12 repelling beads joined by 16 springs

Classical beads a to l move in a plane. Each of the springs ab, ah, al, bc, bi, cd, de, ef, el, fg, fk, gh, gl, hi, ij, jk has the energy r²/2, and each of the 66 pairs of beads adds −ln r, r being their distance. Springs can cross. Enclose the lowest energy E₀.

Bounds are rounded outwards (lower ones down, upper ones up), the best c down, and energies in other dimensions up. Unless stated otherwise, gaps come from the printed bounds.

For any w > 0, −ln r ≥ m(w) − wr²/2 with m = (1 + ln w)/2, and equality at w = 1/r². Giving each pair a weight w leaves Σ m(w) plus a quadratic form in the positions, with the matrix Ω = L − L(w), where L is the springs' graph Laplacian and L(w) that of the weights. So Ω ⪰ 0 proves E₀ ≥ Σ m(w).

Equal weights. The degrees are 3, 3, 2, 2, 3, 3, 3, 3, 3, 2, 2, 3, and det(λ − L) = λ(λ − 1)²(λ − 3)²(λ − 4)²(λ² − 8λ + 13)(λ³ − 8λ² + 17λ − 8). Its lowest nonzero root, 0.6571, must cover the eigenvalue 12w of L(w), so w = 0.05475 (rounded down) and E₀ ≥ −62.87.

Paths. There are 16, 22, 20, 8 pairs at graph distances D = 1, 2, 3, 4. Try w = c/D². By Cauchy–Schwarz a pair's r² is at most D times the sum of r² along a shortest path, so it loads each spring there by c/D, shared equally among such paths. The loads, divided by c, are
bi ef: 1 + 3/2 + (14/3)/3 + (37/15)/4 = 4.6722
bc de fk ij: 1 + 3/2 + (9/2)/3 + (7/3)/4 = 4.5833
al gh: 1 + 3/2 + (7/2)/3 + (28/15)/4 = 4.1333
ab el fg hi: 1 + 3/2 + (7/2)/3 + (5/3)/4 = 4.0833
cd jk: 1 + 2/2 + (7/2)/3 + (32/15)/4 = 3.7
ah gl: 1 + 2/2 + (7/3)/3 + (23/15)/4 = 3.1611
Loads up to 1 keep Ω ⪰ 0, so c ≈ 0.2140. The unrounded c gives m ≈ −0.2708, −0.9640, −1.3694, −1.6571 and E₀ ≥ −66.19. Testing Ω directly allows c = 0.3028, for −54.74.

Free weights. E is convex in the Gram matrix of the beads, so its minimum in 11 dimensions is easy to find, and its unrounded distances give the best w, here rounded down.
pairs | D | r | w | m | r in 2D
ab el fg hi | 1 | 1.809 | 0.305 | −0.0937 | 1.34
ah gl | 1 | 1.552 | 0.414 | 0.0591 | 1.48
al gh | 1 | 1.995 | 0.251 | −0.1912 | 1.94
bc de fk ij | 1 | 2.312 | 0.187 | −0.3383 | 2.44
bi ef | 1 | 2.435 | 0.168 | −0.3919 | 2.74
cd jk | 1 | 1.856 | 0.29 | −0.1189 | 2.02
ac dl gk hj | 2 | 3.355 | 0.0888 | −0.7107 | 2.78
ae bl fh gi | 2 | 3.296 | 0.092 | −0.6930 | 3.19
ag hl | 2 | 2.528 | 0.156 | −0.4289 | 2.44
ai bh eg fl | 2 | 2.655 | 0.141 | −0.4795 | 2.42
bd ce fj ik | 2 | 3.523 | 0.0805 | −0.7597 | 3.83
bj ci df ek | 2 | 4.525 | 0.0488 | −1.0100 | 5.02
ad cl gj hk | 3 | 3.868 | 0.0668 | −0.8530 | 3.41
af bg eh il | 3 | 3.827 | 0.0682 | −0.8427 | 3.77
aj ch dg kl | 3 | 4.571 | 0.0478 | −1.0204 | 4.26
be fi | 3 | 3.806 | 0.069 | −0.8368 | 4.32
bk cf di ej | 3 | 5.247 | 0.0363 | −1.1580 | 5.82
cj dk | 3 | 6.212 | 0.0259 | −1.3268 | 7.03
ak cg dh jl | 4 | 4.960 | 0.0406 | −1.1020 | 4.69
bf ei | 4 | 4.518 | 0.0489 | −1.0090 | 5.11
ck dj | 4 | 6.484 | 0.0237 | −1.3711 | 7.32
Ω has the diagonal 1.329, 1.755, 1.064, 1.064, 1.755, 1.755, 1.329, 1.329, 1.755, 1.064, 1.064, 1.329, and exact elimination finds only the positive pivots 1.33, 1.39, 0.636, 0.384, 0.488, 0.835, 0.861, 0.05, 0.244, 0.007, 0.002. So E₀ ≥ −47.48. Weights of 14 digits (<0.01 s) give −47.43, and with the best of 150 descents in 2D,
−47.43 ≤ E₀ ≤ −46.45.

Relative to the spring energy, which the virial theorem fixes at 33, the gap is 50% with equal weights, 60% with paths, 25% with the best c and 3.0% with free weights. The relaxed optimum spans 3 dimensions (numerically), with Σx² = 46.9, 21.9, 11.9 along its principal axes. The trial has Σx² = 59.1, 26.5. Of the gap, from unrounded values, 11.2% is the quadratic form Ω, and the tangents lose 88.8%, led by the rows of ab (30.2%), ac (13.0%) and ad (6.0%). The best energies found in 1D (−32.48) and in 3D (−47.42) obey the same bound.